Replacing the long-range repulsion in a C₁₂H₁₂ hydrocarbon with one hexagon by a short-range lower bound

The molecule is C₁₂H₁₂, with the SMILES C=CC(=C)C(=C)c1ccccc1. Its 12 carbons, numbered in that order, have one π orbital each, and the 12 bonds are 1–2–3–4, 5–6, 7–8–9–10–11–12, 3–5, 5–7 and 7–12. The Hamiltonian is H = −t Σ hᵢⱼ + U Σ nᵢ↑nᵢ↓ + Σ Vᵢⱼ(nᵢ − 1)(nⱼ − 1), where hᵢⱼ = Σσ (c†ᵢσ cⱼσ + h.c.) hops along a bond. Here t = 2.4 eV and U = 11.13 eV. The geometry is idealized as flat, with bonds of 1.4 Å, regular rings, radial bonds from the rings and 120° angles in the chains; 1–2–3–5, 2–3–5–7 and 3–5–7–8 are trans. The last sum has each pair of atoms once. At r Å apart, Vᵢⱼ is the Mataga–Nishimoto form U/(1 + Ur/14.4) rounded to 0.01 eV, which at the shortest distances gives 5.35 eV at 1.40 Å, 3.87 eV at 2.425 Å and 3.52 eV at 2.80 Å.

E₀ is the lowest energy of this finite Pariser–Parr–Pople model with 12 π electrons. How much of the repulsion can a short-range model keep, while staying below it as an operator?

Bounds are rounded outwards (lower ones down, upper ones up), and the uniform repulsion W is rounded down. Errors come from the printed numbers.

Up to one-body terms the repulsion is ½Σᵢⱼ Vᵢⱼnᵢnⱼ, with Vᵢᵢ = U. Some of its rows are:
atom 1: 11.13, 5.35, 3.87, 3.52, 2.88, 2.62, 2.34, 1.95, 1.68, 1.65, 1.87, 2.27
atom 2: 5.35, 11.13, 5.35, 3.87, 3.87, 3.52, 2.88, 2.34, 1.95, 1.87, 2.09, 2.62
atom 3: 3.87, 5.35, 11.13, 5.35, 5.35, 3.87, 3.87, 2.88, 2.34, 2.27, 2.62, 3.52
atom 4: 3.52, 3.87, 5.35, 11.13, 3.87, 2.88, 3.52, 2.62, 2.27, 2.34, 2.88, 3.87
atom 5: 2.88, 3.87, 5.35, 3.87, 11.13, 5.35, 5.35, 3.87, 2.88, 2.62, 2.88, 3.87
atom 6: 2.62, 3.52, 3.87, 2.88, 5.35, 11.13, 3.87, 3.52, 2.62, 2.27, 2.34, 2.88

Put xᵢ = nᵢ − 1, so that Σxᵢ = 0; all eigenvalues below are on such neutral vectors. If V − W is positive semidefinite on them, dropping ½x·(V − W)x can only lower the energy. This is Onsager's argument, and it leaves the repulsion W and a one-body potential. The simpler model's ground state, tried in the full H, also gives an upper bound. A uniform on-site W can be as large as V's least eigenvalue, 4.496 eV, whose charge pattern is (0.06, −0.17, 0.35, −0.10, −0.47, 0.18, 0.51, −0.31, 0.22, −0.20, 0.21, −0.29). With W = 4.49 eV, the dropped term's mean in H's numerical ground state is spread over V's eigenvectors as follows.

eigenvalue v | ⟨x²⟩ along it | ½(v − 4.49)⟨x²⟩
4.496 | 0.5893 | 0.002
4.714 | 0.5674 | 0.064
5.121 | 0.4869 | 0.154
5.379 | 0.4553 | 0.202
5.713 | 0.4456 | 0.272
6.289 | 0.4028 | 0.362
7.577 | 0.1707 | 0.263
7.847 | 0.1921 | 0.322
9.606 | 0.1781 | 0.456
10.941 | 0.1161 | 0.374
16.933 | 0.0274 | 0.170

A small semidefinite program then chooses, for each of three ranges, a W that is positive semidefinite on neutral vectors and makes that mean nearly least, and V − W ⪰ 0 is checked exactly after rounding. The longest-ranged W is not shown. The table has each entry where some W isn't 0.

atom or pair | V | W on-site | W up to one bond
1 | 11.13 | 6.54 | 7.35
2 | 11.13 | 3.97 | 6.47
3 | 11.13 | 4.32 | 5.95
4 | 11.13 | 5.66 | 6.49
5 | 11.13 | 3.73 | 5.65
6 | 11.13 | 6.69 | 6.84
7 | 11.13 | 4.33 | 6.16
8 | 11.13 | 4.20 | 6.44
9 | 11.13 | 5.11 | 7.06
10 | 11.13 | 4.27 | 6.84
11 | 11.13 | 4.93 | 6.86
12 | 11.13 | 4.60 | 6.27
1–2 | 5.35 | 0 | 1.32
2–3 | 5.35 | 0 | 0.81
3–4 | 5.35 | 0 | 0.84
3–5 | 5.35 | 0 | 0.68
5–6 | 5.35 | 0 | 0.70
5–7 | 5.35 | 0 | 0.74
7–8 | 5.35 | 0 | 1.06
7–12 | 5.35 | 0 | 1.10
8–9 | 5.35 | 0 | 1.43
9–10 | 5.35 | 0 | 1.47
10–11 | 5.35 | 0 | 1.43
11–12 | 5.35 | 0 | 1.27

Each interacting model's energy is certified by Barta's inequality in Lieb's cone of spin-reflection-positive states, in about 4.3 s. The best determinant found, which breaks spin symmetry with |n↑ − n↓| up to 0.74, gives −19.432 eV, which is 2.861 eV above the last row's upper bound. Errors are measured from that bound, as shares of this correlation energy.

W | largest eigenvalue of V − W | dropped term's mean in H's state | Σ⟨nᵢ↑nᵢ↓⟩ in the simpler model | E₀ ≥ | E₀ ≤ | lower bound's error
none (Hartree) | 16.93 | 10.796 | 3.00 | −36.694 | −18.538 | 503%
uniform on-site | 12.44 | 2.641 | 2.10 | −25.261 | −21.919 | 104%
on-site | 12.16 | 2.147 | 2.02 | −24.685 | −22.012 | 84%
up to one bond | 8.16 | 0.836 | 1.90 | −23.172 | −22.248 | 31%
up to two bonds | 6.95 | 0.400 | 1.86 | −22.712 | −22.274 | 15%
all of V | 0.00 | 0.000 | 1.82 | −22.294 | −22.293 | –

Cutting V off in the fluctuations x, while keeping the one-body potential, isn't safe. Taking U alone or U and the bonds' Vᵢⱼ as W leaves least eigenvalues of −6.63 and −8.73 eV in V − W, and gives energies of about −15.115 and −22.753 eV, the first of which is above E₀.